The Neumann gap of a pentomino

A · B
C D E

With ∂ψ/∂n = 0 on the boundary of these 5 unit squares, the continuum −∇² has λ₁ = 0. Bound λ₂. Where is its eigenfunction steepest?

Bounds are rounded outwards (lower ones down, upper ones up). Widths come from the printed bounds.

Let m be the mean of ψ on a square. Over adjacent pairs, Σ(m − m′)² ≤ ∫|∇ψ|², and the variance within the squares is at most ∫|∇ψ|²/π². Adding the variances between and within them gives 1/λ₂ ≤ 1/a + 1/π², where a is the gap of the squares' graph Laplacian.

The graph is a tree. Join every pair of squares by its path. By Cauchy–Schwarz, 5/a is at most the largest total length of the paths through one link.

link | smaller side | sizes | each side's summed distances to it | total length
CD | AC | 2, 3 | 1, 3 | 2×3 + 3×1 + 2×3 = 15
DE | BE | 2, 3 | 1, 3 | 2×3 + 3×1 + 2×3 = 15
AC | A | 1, 4 | 0, 6 | 4 + 6 = 10
BE | B | 1, 4 | 0, 6 | 4 + 6 = 10

So a ≥ 1/3 and λ₂ ≥ 0.322. The Laplacian has the diagonal (1, 1, 2, 2, 2). With 0.381 taken off it, the pivots are 0.619, 0.619, 0.0035, −285, 0.0070. Only D's is negative, so a > 0.381 and λ₂ ≥ 0.366. From above, try a bilinear ψ with these corner values:

 20  21 −21 −20
 18  12 −12 −18
 15   7  −7 −15

Summed from A to E, ∫|∇ψ|² = (268 + 268 + 394 + 2266 + 394)/6 = 1795/3, ∫ψ² = (11464 + 11464 + 6280 + 1108 + 6280)/36 = 9149/9 and ∫ψ = 0. Without its mean, ψ gives λ₂ ≤ 0.589. On triangles of diameter h, Crouzeix–Raviart elements with Liu's correction, and conforming linear ones, give these lower and upper bounds:

h | edges | lower | upper | width/upper | time
1 | 36 | 0.439 | 0.593 | 26% | 4 ms
1/2 | 132 | 0.475 | 0.533 | 11% | 8 ms
1/4 | 504 | 0.490 | 0.513 | 4.5% | 10 ms
1/8 | 1968 | 0.4967 | 0.5053 | 1.7% | 60 ms (also bounding λ₃ to λ₆)

As the last mesh also gives λ₃ ≥ 2.06, the level is simple. An accurate trial state spends these percentages of its kinetic energy in each square, uncertified (rounding makes the sum 99%):

 7  ·  7
16 53 16

C, D and E take 85% of it, on 60% of the area.